Be³⁺ in a trap and in an electric field of 1.5, m = 2: a two-sided bound from Temple's inequality, and the terms that raise the lower bound

An electron moves at distance r from a nucleus of charge 4 fixed at the origin. A harmonic trap of frequency 1.5 is centred on the origin. An electric field of 1.5 is parallel to z. E is the lowest level with angular momentum 2 about the z axis. In atomic units
  H = −∇²/2 + V, with V = −4/r + 3z/2 + 9r²/8.
The task is to bound E from both sides, without a basis set. Proved bounds are rounded outwards at each step, starting from unrounded values. The window and the final percentages come from the printed energies, and a number after “at most” is rounded up.

The configurations are |z| ≤ r. The lowest state is unique and has no nodes beyond those that its symmetry forces, so it is χ times a function of r and z, where χ = (x + iy)². As ∇²χ = 0, ∇²(χf) = χΔf, where Δf = ∇²f + 2∇χ·∇f/χ. Then
  |∇r|² = 1, |∇z|² = 1, ∇r·∇z = z/r, Δr = 6/r, Δz = 0.

Let E₁ be the next level among states of this form, or the start of their continuum if there is none. On these states (H − E)(H − E₁) ≥ 0, as no level lies between. For a trial state with mean ⟨H⟩ < E₁ and variance σ² = ⟨H²⟩ − ⟨H⟩², that gives
  ⟨H⟩ − σ²/(E₁ − ⟨H⟩) ≤ E ≤ ⟨H⟩ (Temple's inequality).
E₁ may be replaced by a proved lower bound that is still above ⟨H⟩, but not by a variational estimate, which is too high. So first bound E₁ from below.

Share the kinetic energy between K = −κ∇²/2 − 4/r and L = −η²∇²/2 + 3z/2 + 9r²/8, with κ + η² = 1.
Take K first. This is hydrogen-like, with levels −8/(κn²), and among all states with this angular momentum about the axis there is one with n = 3 below those with n = 4. So its two lowest levels are at least K₀ = −8/(9κ) and K₁ = −1/(2κ).
Now take L. This is an oscillator with frequencies 1.5η across the axis and 1.5η along it, whose potential is lowest at −0.5. So its two lowest levels are at least L₀ = 5.25η − 0.5 and L₁ = 6.75η − 0.5.
By Weyl's inequality, E₁ is at least K₁ + L₀ and at least K₀ + L₁. Scan η from 0 to 0.95 in steps of 0.05. Some of the results, including the best, are:
  η | K₁ + L₀ | K₀ + L₁
  0 | −1.00 | −1.39
  0.3 | 0.52 | 0.54
  0.6 | 1.86 | 2.16
  0.9 | 1.59 | 0.89
  0.75 | 2.29 | 2.53
The best is η = 0.75, which proves E₁ ≥ 2.53.

So use E₁ ≥ 2.53. Now take ψ = χP exp(−S). For any function g,
  H(χg exp(−S)) = χ(Wg + ∇S·∇g − Δg/2) exp(−S), with W = V + ΔS/2 − |∇S|²/2.
The variance is the mean square of Hψ/ψ − ⟨H⟩, the deviation of the local energy. Each round shows how much of it lies in a few regions, but chooses its term by scanning a fixed list of 17 terms for P and 3 for S, with S limited to three terms in all. A constant in a denominator is tried at two values, and the better is used. Terms are ranked by the lower bound that they give. The best term, one of the next four, the one with the lowest ⟨H⟩ and a few drawn at random are shortlisted and optimized more thoroughly, and the best of them is kept. A large variational calculation, which is no part of the proof, is done first to set the regions and the constants, to measure gains and to judge when to stop.
The tables below are only computed. Those of the shortlists use unrounded values, and leave out near-ties with the best. For each state that is kept, P is optimized again after S is rounded, and ⟨H⟩ and σ² are enclosed by quadrature with rigorous error bounds.

Start with S = 2.74r and P = 1. The local energy is
  W = 4.22/r − 3.7538 + 1.5z + 1.125r²,
so its mean and variance follow from those of its terms, which are shown rounded:
  term | mean | covariances with the terms so far
  1/r | 0.913333 | 0.1668
  z | 0.000000 | 0.0000, 0.2664
  r² | 1.86478 | −0.4258, 0.0000, 2.111
Then ⟨H⟩ ≈ 2.1983 and σ² ≤ 2.20. Temple's correction is at most 2.20/0.331 ≤ 6.65, which proves −4.46 ≤ E ≤ 2.199.

Round 1. Of four regions, which may overlap, those with the most variance are:
  region | probability | share of σ² | mean deviation there
  r < 0.8 | 15% | 37% | 1.5
  r > 2 | 8% | 31% | 2.1
  z > 0.3 | 26% | 28% | 0.8
With S = αr, some shortlisted terms for P have these values of ∇S·∇g − Δg/2:
  g = 1/(3 + r − z): 3/(r(3 + r − z)²) − α/(3 + r − z)² + αz/(r(3 + r − z)²) − 2/(3 + r − z)³ + 2z/(r(3 + r − z)³)
  g = rz: 2αz − 4z/r
  g = z: αz/r
  g = 1/(3 + r): 3/(r(3 + r)²) − α/(3 + r)² − 1/(3 + r)³
With all the parameters optimized again for each shortlisted term:
  term | its coefficient | ⟨H⟩ | σ² | lower bound
  1/(3 + r − z) in P | −2.7 | 1.943 | 1.13 | 0.02
  rz in P | −0.20 | 2.039 | 1.83 | −1.68
  z in P | −0.55 | 1.960 | 1.58 | −0.82
  r² in S | 0.63 | 2.019 | 0.536 | 0.97
  1/(3 + r) in P | −2.9 | 2.068 | 0.980 | −0.05
  z² in S | 0.16 | 2.197 | 2.03 | −3.90
Keep r² in S, although 1/(3 + r − z) in P gives a lower ⟨H⟩. Rounded, S = 1.2r + 0.6r² and P = 1.
Then ⟨H⟩ ≈ 2.0169 and σ² ≤ 0.542. Temple's correction is at most 0.542/0.513 ≤ 1.06, which proves 0.95 ≤ E ≤ 2.017.

Round 2. Of four regions, which may overlap, those with the most variance are:
  region | probability | share of σ² | mean deviation there
  r > 2 | 3% | 9% | 0.1
  z < −1.2 | 1% | 7% | −2.1
  z > 0.3 | 26% | 46% | 0.90
With S = αr + βr², some shortlisted terms for P have these values of ∇S·∇g − Δg/2:
  g = z³/r: −3z/r + 5z³/r³ + 2αz³/r² + 4βz³/r
  g = r²: −7 + 2αr + 4βr²
With all the parameters optimized again for each shortlisted term:
  term | its coefficient | ⟨H⟩ | σ² | lower bound
  z in S | 0.73 | 1.74621 | 0.00934 | 1.7343
  1/(2 + r + z) in P | −6.3 | 1.75069 | 0.0225 | 1.7218
  z³/r in P | −0.26 | 1.94393 | 0.453 | 1.171
  r² in P | no gain (meaning under about 1% of what is left to gain)
Keep z in S. Rounded, S = 1.15r + 0.596r² + 0.73z and P = 1.
Then ⟨H⟩ ≈ 1.74619 and σ² ≤ 0.00934. Temple's correction is at most 0.00934/0.783 ≤ 0.0120, which proves 1.7341 ≤ E ≤ 1.7462.

Round 3. Of four regions, which may overlap, those with the most variance are:
  region | probability | share of σ² | mean deviation there
  r < 0.8 | 9% | 36% | −0.03
  r > 2 | 5% | 20% | 0.03
  z > 0.3 | 9% | 22% | −0.01
With S = αr + βr² + γz, some shortlisted terms for P have these values of ∇S·∇g − Δg/2:
  g = rz²: −r − 5z²/r + 3αz² + 2γrz + γz³/r + 6βrz²
  g = z: αz/r + γ + 2βz
  g = rz: −4z/r + 2αz + γr + γz²/r + 4βrz
  g = z⁴: −6z² + 4αz⁴/r + 4γz³ + 8βz⁴
With all the parameters optimized again for each shortlisted term:
  term | its coefficient | ⟨H⟩ | σ² | lower bound
  1/(1 + r − z) in P | 0.52 | 1.745048 | 0.00240 | 1.74199
  rz² in P | 0.013 | 1.745828 | 0.00831 | 1.73524
  z in P | no gain
  rz in P | −0.083 | 1.745154 | 0.00324 | 1.74103
  z⁴ in P | 0.0039 | 1.746026 | 0.00894 | 1.7346
Keep 1/(1 + r − z) in P. Rounded, S = 0.98r + 0.636r² + 0.81z and P = 1 + 0.5/(1 + r − z).
Then ⟨H⟩ ≈ 1.745050 and σ² ≤ 0.00244. Temple's correction is at most 0.00244/0.784 ≤ 0.00312, which proves 1.74192 ≤ E ≤ 1.74505.

Round 4. Of four regions, which may overlap, those with the most variance are:
  region | probability | share of σ² | mean deviation there
  r < 0.8 | 9% | 25% | −0.025
  r > 2 | 5% | 18% | 0.021
  z > 0.3 | 9% | 28% | 0.038
With S = αr + βr² + γz, some shortlisted terms for P have these values of ∇S·∇g − Δg/2:
  g = z³: −3z + 3αz³/r + 3γz² + 6βz³
  g = z/(3 + r): αz/(r(3 + r)) + γ/(3 + r) + 2βz/(3 + r) + 4z/(r(3 + r)²) − αz/(3 + r)² − γz²/(r(3 + r)²) − 2βrz/(3 + r)² − z/(3 + r)³
With all the parameters optimized again for each shortlisted term:
  term | its coefficient | ⟨H⟩ | σ² | lower bound
  1/(3 + r − z) in P | −15 | 1.745000 | 0.00192 | 1.74256
  z³ in P | −0.0075 | 1.745028 | 0.00221 | 1.74221
  z/(3 + r) in P | 0.72 | 1.744881 | 0.00120 | 1.74335
  rz² in P | no gain
  1/(2 + r + z) in P | −0.35 | 1.744926 | 0.00163 | 1.74285
  z²/(0.5 + r) in P | −0.051 | 1.744985 | 0.00184 | 1.74264
Keep z/(3 + r) in P. Rounded, S = 0.98r + 0.64r² + 0.95z and P = 1 + 0.5/(1 + r − z) + 0.7z/(3 + r).
Then ⟨H⟩ ≈ 1.744885 and σ² ≤ 0.00122. Temple's correction is at most 0.00122/0.785 ≤ 0.00156, which proves 1.74332 ≤ E ≤ 1.74489.

Round 5. Of four regions, which may overlap, those with the most variance are:
  region | probability | share of σ² | mean deviation there
  r < 0.8 | 9% | 32% | 0.001
  r > 2 | 5% | 21% | 0.018
  z > 0.3 | 9% | 26% | −0.002
With S = αr + βr² + γz, some shortlisted terms for P have these values of ∇S·∇g − Δg/2:
  g = r²: −7 + 2αr + 2γz + 4βr²
  g = 1/(0.5 + r): 3/(r(0.5 + r)²) − α/(0.5 + r)² − γz/(r(0.5 + r)²) − 2βr/(0.5 + r)² − 1/(0.5 + r)³
With all the parameters optimized again for each shortlisted term:
  term | its coefficient | ⟨H⟩ | σ² | lower bound
  z³ in P | −0.0041 | 1.7448521 | 0.00108 | 1.74347
  z²/(3 + r) in P | 0.081 | 1.7448451 | 0.00101 | 1.74356
  r² in P | 0.14 | 1.7447783 | 1.84×10⁻⁴ | 1.744544
  1/(0.5 + r) in P | 0.13 | 1.7448672 | 8.47×10⁻⁴ | 1.743789
Keep r² in P. Rounded, S = 1.14r + 0.702r² + 0.87z and P = 1 + 0.21/(1 + r − z) + 0.6z/(3 + r) + 0.146r².
Then ⟨H⟩ ≈ 1.7447784 and σ² ≤ 1.86×10⁻⁴. Temple's correction is at most 1.86×10⁻⁴/0.785 ≤ 2.37×10⁻⁴, which proves 1.744541 ≤ E ≤ 1.744779.

Round 6. Of four regions, which may overlap, those with the most variance are:
  region | probability | share of σ² | mean deviation there
  r < 0.8 | 9% | 20% | 0.007
  z < −1.2 | 6% | 22% | −0.020
  z > 0.3 | 9% | 30% | −0.014
With S = αr + βr² + γz, some shortlisted terms for P have these values of ∇S·∇g − Δg/2:
  g = z²/r: −1/r + 4z²/r³ + αz²/r² + 2γz/r − γz³/r³ + 2βz²/r
  g = r³: −12r + 3αr² + 3γrz + 6βr³
With all the parameters optimized again for each shortlisted term:
  term | its coefficient | ⟨H⟩ | σ² | lower bound
  z²/r in P | 0.016 | 1.7447589 | 1.18×10⁻⁴ | 1.744608
  z³ in P | −0.0064 | 1.7447576 | 1.02×10⁻⁴ | 1.744628
  r³ in P | −0.0058 | 1.7447799 | 1.81×10⁻⁴ | 1.744550
  z²/(3 + r) in P | 0.071 | 1.7447505 | 5.96×10⁻⁵ | 1.744675
Keep z²/(3 + r) in P. Rounded, S = 1.19r + 0.696r² + 0.87z and P = 1 + 0.114/(1 + r − z) + 0.7z/(3 + r) + 0.152r² + 0.07z²/(3 + r).
Then ⟨H⟩ ≈ 1.74475099 and σ² ≤ 6.10×10⁻⁵. Temple's correction is at most 6.10×10⁻⁵/0.785 ≤ 7.78×10⁻⁵, which proves 1.7446731 ≤ E ≤ 1.7447510.

Round 7. Of four regions, which may overlap, those with the most variance are:
  region | probability | share of σ² | mean deviation there
  r < 0.8 | 9% | 47% | 0.008
  r > 2 | 5% | 20% | −0.003
  z < −1.2 | 6% | 18% | −0.001
With S = αr + βr² + γz, some shortlisted terms for P have these values of ∇S·∇g − Δg/2:
  g = 1/(3 + r): 3/(r(3 + r)²) − α/(3 + r)² − γz/(r(3 + r)²) − 2βr/(3 + r)² − 1/(3 + r)³
  g = z²: −1 + 2αz²/r + 2γz + 4βz²
  g = r: −3/r + α + γz/r + 2βr
  g = 1/(3 + r²): 7/(3 + r²)² − 2αr/(3 + r²)² − 2γz/(3 + r²)² − 4βr²/(3 + r²)² − 4r²/(3 + r²)³
With all the parameters optimized again for each shortlisted term:
  term | its coefficient | ⟨H⟩ | σ² | lower bound
  1/(3 + r) in P | −0.86 | 1.74474977 | 3.44×10⁻⁵ | 1.7447060
  z² in P | no gain
  r in P | 0.12 | 1.74474882 | 2.36×10⁻⁵ | 1.7447187
  rz² in P | no gain
  1/(3 + r²) in P | −0.36 | 1.74474687 | 9.83×10⁻⁶ | 1.7447344
Keep 1/(3 + r²) in P. Rounded, S = 1.234r + 0.678r² + 0.874z and P = 1 + 0.083/(1 + r − z) + 0.653z/(3 + r) + 0.1156r² + 0.073z²/(3 + r) − 0.35/(3 + r²).
Then ⟨H⟩ ≈ 1.74474688 and σ² ≤ 9.88×10⁻⁶. Temple's correction is at most 9.88×10⁻⁶/0.785 ≤ 1.26×10⁻⁵, which proves 1.7447342 ≤ E ≤ 1.7447469.
In one more round, the best term closes less than a fifth of the gap from the last table's best bound to the large calculation's E, so stop here.

The window is 1.3×10⁻⁵ wide. The large variational calculation gives E ≈ 1.7447462 and E₁ ≤ 3.62 (computed). So 94% of the window lies below E, and a better bound on E₁ could cut Temple's correction by at most 59%.